Lehmann's bounds on two ¹A₁ levels of He₃⁴⁺ (isosceles triangle with apex angle 45°, R = 1.25 bohr)

Two electrons move in the continuum around fixed nuclei: He(1) and He(3) are each a distance R from He(2), at an angle of 45°, where R = 1.25. In atomic units Ĥ = h₁ + h₂ + 1/r₁₂, with h = −∇²/2 − 2/r_He(1) − 2/r_He(2) − 2/r_He(3). Energies omit the nuclear repulsion, 4/0.9567 + 2·4/1.25 ≈ 10.581. The point group is C2v, with He(1) at (0, 0.48, −0.38), He(2) at (0, 0, 0.77) and He(3) at (0, −0.48, −0.38). In the sector ¹A₁ (totally symmetric), the levels are E₀ ≤ E₁ ≤ …, with each multiplet counted once. Enclose the lowest few together.

Energy bounds are rounded outwards (lower ones and ρ down, upper ones up), and certified gaps are rounded up. The height above E₀ and its percentage come from the printed bounds.

The states of h below −1.49 are counted by the eigenvalues above 1 of its Birman–Schwinger kernel. Expanding that in 1518 Sturmians, with a bound on the rest, shows that eigenvalue number 14 is at most 0.944, so there are only 13: 6×a₁ + 3×b₂ + 3×b₁ + a₂. Gaussian orbitals |i⟩ approximate those, and 4×a₁ + 2×b₂ + 2×b₁ + a₂ more allow for correlation. Bounds on their residuals prove h ≥ Σ eᵢ|i⟩⟨i| − 1.49(1 − P), where P projects on all 22. These are the main ones used below, with their radius about the centre of charge, their mean inverse distance from each kind of centre (which shows where they sit) and their e:

orbital | √⟨r²⟩ | ⟨1/r_He(1)⟩ | ⟨1/r_He(2)⟩ | e
1a₁ | 0.785 | 1.61 | 1.15 | −6.353
2a₁ | 1.05 | 1.02 | 1.94 | −4.524
1b₂ | 1.05 | 1.53 | 0.78 | −4.139
3a₁ | 1.9 | 0.73 | 0.61 | −2.528
4a₁ | 1.8 | 0.72 | 0.77 | −2.186
5a₁ | 2.3 | 0.55 | 0.64 | −1.890

Without repulsion a configuration has its bare energy, the sum of its e. A state with an electron outside P is only known to lie above −6.353 − 1.49 = −7.843, a ceiling on every bound from these orbitals. Bazley's projection restores part of the repulsion: by Cauchy–Schwarz, 1/r₁₂ is at least the operator that is (Q r₁₂ Q)⁻¹ on a set Q of configurations and 0 elsewhere, so that replacement lowers every level.

Alone in Q, a configuration is lifted by 1/⟨r₁₂⟩, which is less than its true ⟨1/r₁₂⟩, while the others stay at their bare energies. The lowest few are:

sector | configuration | bare | ⟨r₁₂⟩ | bare + 1/⟨r₁₂⟩ | ⟨1/r₁₂⟩
¹A₁ | (1a₁)² | −6.353 − 6.353 = −12.706 | 0.9998 | −11.71 | 1.30
¹A₁ | 1a₁ 2a₁ | −6.353 − 4.524 = −10.877 | 1.064 | −9.94 | 1.25
¹A₁ | (2a₁)² | −4.524 − 4.524 = −9.048 | 1.223 | −8.23 | 1.18
¹A₁ | 1a₁ 3a₁ | −6.353 − 2.528 = −8.881 | 1.841 | −8.34 | 0.755
¹A₁ | 1a₁ 4a₁ | −6.353 − 2.186 = −8.539 | 1.766 | −7.97 | 0.730
¹A₁ | (1b₂)² | −4.139 − 4.139 = −8.278 | 1.297 | −7.51 | 1.08
¹A₁ | 1a₁ 5a₁ | −6.353 − 1.890 = −8.243 | 2.296 | −7.81 | 0.572

That projection supplies a ρ ≤ Eₙ. Take the lowest n Ritz functions ψ of K correlated Gaussians, with upper bounds λ and residuals r = (Ĥ − λ)ψ. If their matrix of (Ĥ − x)(Ĥ − ρ) has k negative eigenvalues, then at least k levels lie between x and ρ, so Eₙ₋ₖ > x. That is Lehmann's bound. Even with half its kinetic energy, h is certified to stay above −8.5. So with T the electrons' kinetic energy and any s > 0, Ĥ + c ≥ (T + s)/2 for c = 17 + s/2. Dividing the product by Ĥ + c gives a weighted bound, in which (ρ + c)μ takes the place of ‖r‖² when x is near λ, for a certified μ ≥ 2⟨r|(T + s)⁻¹|r⟩. For comparison, "one by one" estimates the gap from applying that to single functions from the top down, each taking as its ρ the better of the result for the level above and Bazley's bound on it.

¹A₁ has 10·11/2 (a₁⊗a₁) + 5·6/2 (b₂⊗b₂) + 5·6/2 (b₁⊗b₁) + 2·3/2 (a₂⊗a₂) = 88 configurations. With Q made from the lowest orbitals:

orbitals | size of Q | E₀ ≥ | E₁ ≥ | E₂ ≥
1 | 1 | −11.706 | −10.877 | −9.048
2 | 3 | −11.682 | −9.914 | −8.881
3 | 4 | −11.658 | −9.909 | −8.881
4 | 5 | −11.653 | −9.909 | −8.881
6 | 12 | −11.628 | −9.899 | −8.313
9 | 21 | −11.624 | −9.871 | −8.307
13 | 34 | −11.618 | −9.866 | −8.300
17 | 57 | −11.582 | −9.839 | −8.252
22 | 88 | −11.552 | −9.788 | −8.235

Take n = 2, ρ = −8.235, s = 5 and c = 19.5. In brackets is each Ritz value's gap to its weighted lower bound, with both rounded outwards:

K | λ₀ | λ₁ | seconds
8 | −11.442 (0.356) | −9.644 (1.027) | 0.1
16 | −11.481 (0.108) | −9.695 (0.373) | 0.3
32 | −11.492 (0.024) | −9.717 (0.073) | 0.7
64 | −11.4952 (0.0036) | −9.721 (0.011) | 2.0
128 | −11.49557 (0.00043) | −9.7215 (0.0014) | 7.5
256 | −11.495612 (0.000049) | −9.72160 (0.00017) | 32

At K = 256, the certified gaps compare with the estimates from the matrix's diagonal alone:

level | ‖r‖²/(ρ − λ) | unweighted gap | μ(ρ + c)/(ρ − λ) | weighted gap | one by one
E₀ | 0.226/3.260612 ≈ 0.069 | 0.070 | 1.37×10⁻⁵·11.265/3.260612 ≈ 4.7×10⁻⁵ | 0.000049 | 7.6×10⁻⁵
E₁ | 0.242/1.48660 ≈ 0.16 | 0.17 | 2.10×10⁻⁵·11.265/1.48660 ≈ 0.00016 | 0.00017 | 0.00016

level | leading configurations (uncertified) | best enclosure | height above E₀
E₀ | (1a₁)² 97% | [−11.495661, −11.495612] | —
E₁ | 1a₁ 2a₁ 96% | [−9.72177, −9.72160] | [1.773842, 1.774061] (±0.0062%)